Electrons at fillings 1/6, 1/3 and 4/9 of the n = 2 Landau level, in a square quantum well

Spin-polarized electrons on the infinite plane are confined to the n = 2 Landau level, with ν particles per flux quantum. Lengths are in magnetic lengths ℓ, and energies in e²/ℓ. The heights z and z′ are averaged over the lowest subband of a well of width 1, with density ∝ sin²(πz). The pair potential is v(r) = ⟨1/√(r² + (z − z′)²)⟩, with transform v̂(k) = (2π/k)⟨exp(−k|z − z′|)⟩. The level's form factor is F = 1 − x + (1/8)x², with x = k². We bound ε, the least interaction energy per particle less the uniform mean field, in this projected model.

Bounds are rounded outwards: lower ones and their terms down, and upper ones (the trial states' energies) up. Gaps and percentages come from the printed numbers.

The guiding centres Rⱼ have a structure factor s = ⟨|Σⱼ exp(ik·Rⱼ)|²⟩/N ≥ 0, averaged over angles and without the mean density's peak. Write x = k² and [f] = ∫s f exp(−x/2) dx. A particle has on average aₘ = 2ν − 2(−1)ᵐ + [Lₘ] ≥ 0 partners of relative angular momentum m, with Laguerre's Lₘ(x). The statistics make aₘ = 0 for even m. With U = (1 − x + (1/8)x²)² v̂/(4π), ε = ε₀ + [U]/2, where ε₀ = −½∫U exp(−x/2) dx = −0.32967, rounded down. Since s ≥ 0, any W ≤ U has [W] ≤ [U]. A certificate is a W whose moment the constraints bound from below. Interval arithmetic proves each inequality for all x > 0.

Those are the pair constraints. For three-fermion operators O, ⟨O†O + OO†⟩ ≥ 0 gives matrix conditions on the same unknowns. T2 is for a pair with odd m and a hole with angular momentum j about it, up to some m + j. Its diagonal is aₘ/4 + [ψ] ≥ 1, where ψ = 2(i!/(i + l)!) xˡ Lᵢ⁽ˡ⁾(x)² exp(−x/2), i = min(m, j) and l = |m − j|. T1 is for three particles, up to some total angular momentum, and starts with 3a₁ + a₃ ≥ 16 − 16/(3ν).

ν = 1/6.
W = 0.057L₀ + 0.028L₂ + 0.018L₃ + 0.041L₄ + 0.012L₅ = 0.156 − 0.334x + 0.448x²/2 − 0.302x³/6 + 0.101x⁴/24 − 0.012x⁵/120 ≤ U

x | 0.5 | 1.2 | 2 | 5.2 | 7 | 13.2
U | 0.1734 | 0.0001 | 0.0674 | 0.0971 | 0.0018 | 6.777
W | 0.0390 | −0.0007 | 0.0455 | 0.0957 | −0.0468 | 6.700

So [W] = 0.192 − 0.312ν + 0.018a₃ + 0.012a₅, and ε ≥ −0.32967 + 0.07000 = −0.25967.

ν = 1/3. Use T2 for m = 1 and j = 1, with ψ = 2(1 − x)² exp(−x/2). The optimum with pair constraints alone violates it, with a₁/4 + [ψ] = 0.906.
W = 0.0293L₀ + 0.0126L₁ + 0.0163L₂ + 0.0301L₄ + 0.0063L₅ + 0.0504ψ = 0.0946 − 0.1971x + 0.2599x²/2 − 0.1834x³/6 + 0.0616x⁴/24 − 0.0063x⁵/120 + 0.0504ψ ≤ U

x | 0.5 | 1.3 | 2 | 4 | 5.7 | 10 | 14.2
U | 0.1734 | 0.0028 | 0.0674 | 0.1724 | 0.0553 | 1.113 | 10.07
W | 0.0445 | 0.0027 | 0.0521 | 0.1552 | 0.0548 | 1.024 | 10.04

So [W] = 0.164 − 0.1892ν + 0.0063a₅ + 0.0504(a₁/4 + [ψ] − 1), and ε ≥ −0.32967 + 0.05046 = −0.27921.

ν = 4/9. Use T2 for m = 1 and j = 1, with ψ = 2(1 − x)² exp(−x/2). The optimum with pair constraints alone violates it, with a₁/4 + [ψ] = 0.768.
W = 0.0289L₀ + 0.012225L₁ + 0.0162L₂ + 0.0298L₄ + 0.0058L₅ + 0.0489ψ = 0.092925 − 0.192825x + 0.253x²/2 − 0.1772x³/6 + 0.0588x⁴/24 − 0.0058x⁵/120 + 0.0489ψ ≤ U

x | 0.5 | 1.3 | 2 | 4 | 5.8 | 10 | 15
U | 0.1734 | 0.0028 | 0.0674 | 0.1724 | 0.0474 | 1.113 | 13.37
W | 0.0436 | 0.0026 | 0.0506 | 0.1523 | 0.0470 | 1.001 | 13.33

So [W] = 0.16265 − 0.18585ν + 0.0058a₅ + 0.0489(a₁/4 + [ψ] − 1), and ε ≥ −0.32967 + 0.04002 = −0.28965.

Upper bounds come from Hartree–Fock states. Uniform occupation gives νε₀, and each density wave adds its direct energy less its exchange.

State | ν = 1/6 | ν = 1/3 | ν = 4/9
uniform occupation | −0.0549 | −0.1098 | −0.1465
stripes | −0.2022 (period 6.3) | −0.2436 (period 6.2) | −0.2617 (period 6.2)
triangular Wigner crystal | −0.2305 | −0.2313 | −0.2444
triangular crystal of 2-particle bubbles | −0.2029 | −0.2534 | −0.2578
triangular crystal of 3-particle bubbles | −0.1430 | −0.2473 | −0.2644
triangular crystal of 4-particle bubbles | – | −0.2240 | −0.2584

Optimized lower bounds follow, first from the pair constraints up to a given m, and last with one group of them left out.

Constraints | ν = 1/6 | ν = 1/3 | ν = 4/9 | Time
s ≥ 0 alone | −0.3297 | −0.3297 | −0.3297 | –
m ≤ 1 | −0.3297 | −0.3297 | −0.3297 | 0.1 s
m ≤ 3 | −0.3297 | −0.3297 | −0.3297 | 0.1 s
m ≤ 5 | −0.2583 | −0.2824 | −0.2942 | 0.05 s
m ≤ 7 | −0.2492 | −0.2800 | −0.2941 | 0.06 s
m ≤ 11 | −0.2480 | −0.2795 | −0.2939 | 0.09 s
m ≤ 15 | −0.2479 | −0.2793 | −0.2938 | 0.1 s
m ≤ 19 | −0.2477 | −0.2793 | −0.2938 | 0.1 s
pairs and T1 to 15 | −0.2477 | −0.2793 | −0.2855 | 0.2 s
pairs and T2 to 4 | −0.2477 | −0.2769 | −0.2883 | 0.1 s
pairs and T2 to 10 | −0.2475 | −0.2745 | −0.2847 | 0.3 s
pairs and T1 to 15 and T2 to 16 | −0.2470 | −0.2723 | −0.2819 | 1.2 s
m ≤ 19 without the statistics' zeros | −0.2478 | −0.2799 | −0.2940 | –
m ≤ 19 without aₘ ≥ 0 | −0.2773 | −0.2878 | −0.2948 | –

With gaps relative to the best trial state's gain over uniform occupation:
At ν = 1/6, −0.2470 ≤ ε ≤ −0.2305 (9.4%); T1 and T2 close 4.1% of the gap that pairs leave.
At ν = 1/3, −0.2723 ≤ ε ≤ −0.2534 (13%); T1 and T2 close 27% of the gap that pairs leave.
At ν = 4/9, −0.2819 ≤ ε ≤ −0.2644 (15%); T1 and T2 close 40% of the gap that pairs leave.

The first amplitudes at the relaxations' optima are uncertified, and 0 means under 0.0005.

m | 1 | 3 | 5 | 7
pseudopotential Vₘ | 0.356 | 0.310 | 0.256 | 0.204
ν = 1/6: aₘ with pair constraints | 0 | 0 | 0 | 0
with T1 and T2 | 0 | 0 | 0 | 0
in the best trial state | 0.003 | 0.05 | 0.29 | 0.81
ν = 1/3: aₘ with pair constraints | 1.26 | 0 | 0 | 1.58
with T1 and T2 | 1.20 | 0.20 | 0.19 | 2.46
in the best trial state | 1.04 | 0.38 | 1.08 | 1.63
ν = 4/9: aₘ with pair constraints | 1.95 | 0.30 | 0 | 5.10
with T1 and T2 | 1.66 | 0.87 | 0.78 | 2.69
in the best trial state | 1.59 | 1.14 | 1.34 | 1.82